A wire with five sharp bends

A hard-walled strip of width 1 has mitred corners. Its centre line comes from infinity, turns 60° left at A, runs 1.5, turns 120° left at B, runs 2, turns 120° right at C, runs 4, turns 120° left at D, runs 3.5, turns 30° right at E, and goes on for ever. Bound the eigenvalues λₙ of −∇² below the continuum's edge π².

Bounds are rounded outwards (lower ones down, upper ones up). Gaps and binding energies come from the printed numbers.

A 60° sector of radius 2 fits into the outer corner at D, out to the inner corner. The first zero of J₃ is below 6.381, so λ₁ ≤ (6.381/2)² ≤ 10.18, too high to show binding.

Let the two leads start 1/4 beyond the first and last inner corners. Cut each lead off. A hard wall at the cut raises the levels. A Robin wall with the coefficient κ = √(t − ε), where t is that lead's threshold, can only lower any level that lies below the energy ε. With ε at the edge, finite elements (Lehmann–Goerisch from below, Ritz from above) bracket the count:

lead kept, in widths | Robin levels ≥ | hard levels ≤ | count | time
0 | 7.303, 7.916, 8.647, 9.990 | 7.369, 7.919, 8.853, 10.77 | 3 | 0.5 s
1/2 | 7.330, 7.916, 8.709, 9.959 | 7.346, 7.919, 8.781, 10.54 | 3 | 0.6 s
3/2 | 7.337, 7.917, 8.738, 9.926 | 7.340, 7.919, 8.749, 10.25 | 3 | 0.6 s

Putting ε at each level gives the lower bounds below, and trial tails that decay at the rate κ give the upper ones. Binding is the edge minus the upper bound.

n | κ | lower | upper | binding/edge | gap/binding
1 | 1.59 | 7.33775 | 7.33842 | 25.6% | 0.026%
2 | 1.396 | 7.91717 | 7.91798 | 19.8% | 0.042%
3 | 1.06 | 8.74335 | 8.74385 | 11.4% | 0.044%

So exactly three levels lie below the edge. By the same method, a lone bend has its lowest level in [9.8597, 9.8599] at 30°, [9.7195, 9.7199] at 60° and [7.9131, 7.9186] at 120°. So by the upper bounds λ₁ binds 1.30 times as strongly as the sharpest bend alone. The table gives the trial probabilities (uncertified).

n | AB | BC | CD | DE | both ends
1 | 23.8% | 53.1% | 21.6% | 0.1% | 1.4%
2 | 0.2% | 0.2% | 49.7% | 49.9% | <0.1%
3 | 30.5% | 28.4% | 34.6% | 0.3% | 6.2%